Grand potential of free fermions on a three-dimensional net with coordination 4, 5, 6 and 7 at T = 1

The infinite net has sites A, B, C and D in each cell (r₁,r₂,r₃). The bonds are A–A(0,0,1), A–B, A–C, A–C(0,−1,0), A–D, A–D(0,−1,0), B–B(0,0,1), B–C(−1,0,0), C–C(0,0,1), C–D, D–D(0,0,1) and their translates, where a bare letter means cell 0. Spinless fermions hop with the one-particle matrix h, whose elements are −1 on every bond, with site energies −1 on A, C, D and 1 on B measured from the chemical potential. With Boltzmann's constant 1, bound W = −1/4 − T ln 2 − Ω, where Ω is the grand potential per site.

Bounds are rounded outwards (lower ones down, upper ones up), and the gaps between them come from the printed numbers.

Over h's eigenvalues ε, Ω = ⟨ε⟩/2 − T⟨ln 2cosh(ε/2T)⟩. So W is the mean of g(x) = ln cosh((1/2)√x) over the spectrum of x = h². As a sum of T ln(1 + x/ν²) over Matsubara frequencies ν, g has derivatives of alternating sign. The absolute entries of h map the site weights (6, 3, 5, 5) to (41, 20, 35, 32), at most 7 times as much, so x ≤ 49.

Summing the squares in a row of hᵏ gives the diagonal of h²ᵏ.
At A, h²: 8×1² = 8; h⁴: 8² + 4×3² + 14×2² + 5×1² = 161; h⁶: 24² + 4×21² + 2×20² + 13² + 8×9² + 2×8² + 4×6² + 18×3² + 8×2² + 8×1² = 4431.
At B, h²: 5×1² = 5; h⁴: 5² + 6×2² + 9×1² = 58; h⁶: 13² + 3×12² + 9² + 21×3² + 8×2² + 10×1² = 913; h⁸: 58² + 2×40² + 2×36² + 4×26² + 3×25² + 2×24² + 2×22² + 3×12² + 10² + 16×8² + 16×6² + 26×4² + 2×3² + 6×2² + 10×1² = 18455.
At C, h²: 7×1² = 7; h⁴: 7² + 4² + 2×3² + 10×2² + 9×1² = 132; h⁶: 4×21² + 2×18² + 3×12² + 4×9² + 4×5² + 24×3² + 4×2² + 11×1² = 3511.
At D, h²: 6×1² = 6; h⁴: 6² + 4² + 2×3² + 8×2² + 9×1² = 111; h⁶: 21² + 3×20² + 2×15² + 2×12² + 4×9² + 4×5² + 23×3² + 4×2² + 7×1² = 3033.

For k = 0, 1, …, the moments mₖ = ⟨xᵏ⟩ begin 1, 13/2, 231/2, 2972, 181419/2, 6055573/2, 106488063, 7745627917/2. The means of (49 − x)xᵏ begin 85/2, 203, 5375/2, 109837/2, 1416979, 83746951/2.

A Gauss, Radau or Lobatto rule replaces the spectrum by a few weighted nodes with the same moments up to order K, fixing none, one or both ends of x's range as nodes. The others are the roots of a polynomial that is orthogonal under the weight which vanishes at those ends. The rule integrates a Hermite interpolant of g, whose remainder has one sign, so rules with a node at 0 give lower bounds and the others upper bounds.
K = 1: Lobatto gives (85/98) g(0) + (13/98) g(49), so W ≥ 0.372.
   Gauss gives g(13/2), so W ≤ 0.657.
K = 2: Radau gives (293/462) g(0) + (169/462) g(231/13), so W ≥ 0.522.
   Radau gives 0.9610 g(406/85) + (293/7518) g(49) ≈ 0.4864 + 0.1094, so W ≤ 0.596.
K = 3: Lobatto gives 0.5544 g(0) + 0.4288 g(5375/406) + 0.01680 g(49) ≈ 0 + 0.494 + 0.047, so W ≥ 0.541.
   Gauss, from the roots of 293x² − 8885x + 23911, gives 0.8557 g(2.985) + 0.14433 g(27.339) ≈ 0.2860 + 0.2781, so W ≤ 0.565.
K = 4: Radau, from the roots of 23911x² − 985383x + 6576653, gives 0.4460 g(0) + 0.47794 g(8.3771) + 0.076028 g(32.833) ≈ 0 + 0.38612 + 0.16537, so W ≥ 0.5514.
   Radau, from the roots of 292039x² − 7153895x + 15703197, gives 0.80395 g(2.4376) + 0.18804 g(22.059) + 0.008007 g(49) ≈ 0.22350 + 0.31295 + 0.02248, so W ≤ 0.5590.
K = 5: Lobatto, from the roots of x² − 35.68x + 201.8, gives 0.40666 g(0) + 0.48959 g(7.048) + 0.099859 g(28.63) + 0.0038921 g(49) ≈ 0 + 0.3438 + 0.1984 + 0.0109, so W ≥ 0.5531.
   Gauss, from the roots of 2933384x³ − 152251029x² + 1757937397x − 2559616479, gives 0.702366 g(1.6974) + 0.249227 g(14.329) + 0.0484073 g(35.877) ≈ 0.13954 + 0.30455 + 0.11154, so W ≤ 0.5557.

Gaps are relative to the last row's midpoint, W ≈ 0.555, and some odd K are skipped.
K | W ≥ | W ≤ | gap/W
6 | 0.55426 | 0.55512 | 0.15%
7 | 0.55445 | 0.55476 | 0.056%
8 | 0.55457 | 0.55469 | 0.022%
10 | 0.554616 | 0.554631 | 0.0027%
12 | 0.5546216 | 0.5546236 | 0.00036%
14 | 0.55462233 | 0.55462261 | 5.0×10⁻⁵%
These rules and 14 exact moments took 0.7 s. The high-temperature series begins 13/16 − 77/128 + 743/720 − 146863/61440 ≈ −1.147, with growing terms from the second on. At K = 8, knowing only x ≤ 98 gives W ≤ 0.55473, and having no ceiling W ≤ 0.55476, which multiply the gap by 1.3 and 1.6.

Now reverse the hopping's sign on the A–D(0,−1,0) and C–D bonds.
At A, h²: 8×1² = 8; h⁴: 8² + 2×3² + 12×2² + 7×1² = 137; h⁶: 2×21² + 20² + 19² + 18² + 2×13² + 12² + 4×9² + 22×3² + 2² + 8×1² = 2983.
At B, h²: 5×1² = 5; h⁴: 5² + 6×2² + 9×1² = 58; h⁶: 13² + 3×12² + 9² + 20×3² + 3×2² + 11×1² = 885.
At C, h²: 7×1² = 7; h⁴: 7² + 3² + 11×2² + 10×1² = 112; h⁶: 19² + 2×18² + 17² + 15² + 13² + 12² + 2×9² + 2×6² + 30×3² + 2² + 11×1² = 2355.
At D, h²: 6×1² = 6; h⁴: 6² + 3² + 9×2² + 10×1² = 91; h⁶: 18² + 16² + 3×15² + 12² + 2×9² + 2×6² + 28×3² + 2² + 8×1² = 1897.
The moments become 1, 13/2, 199/2, 2030, 94923/2, 2386913/2, …, first differing at m₂. With the same K for both models, it takes K = 4 to prove that this lowers Ω, by W ≥ 0.5657 against the old bound, W ≤ 0.5590.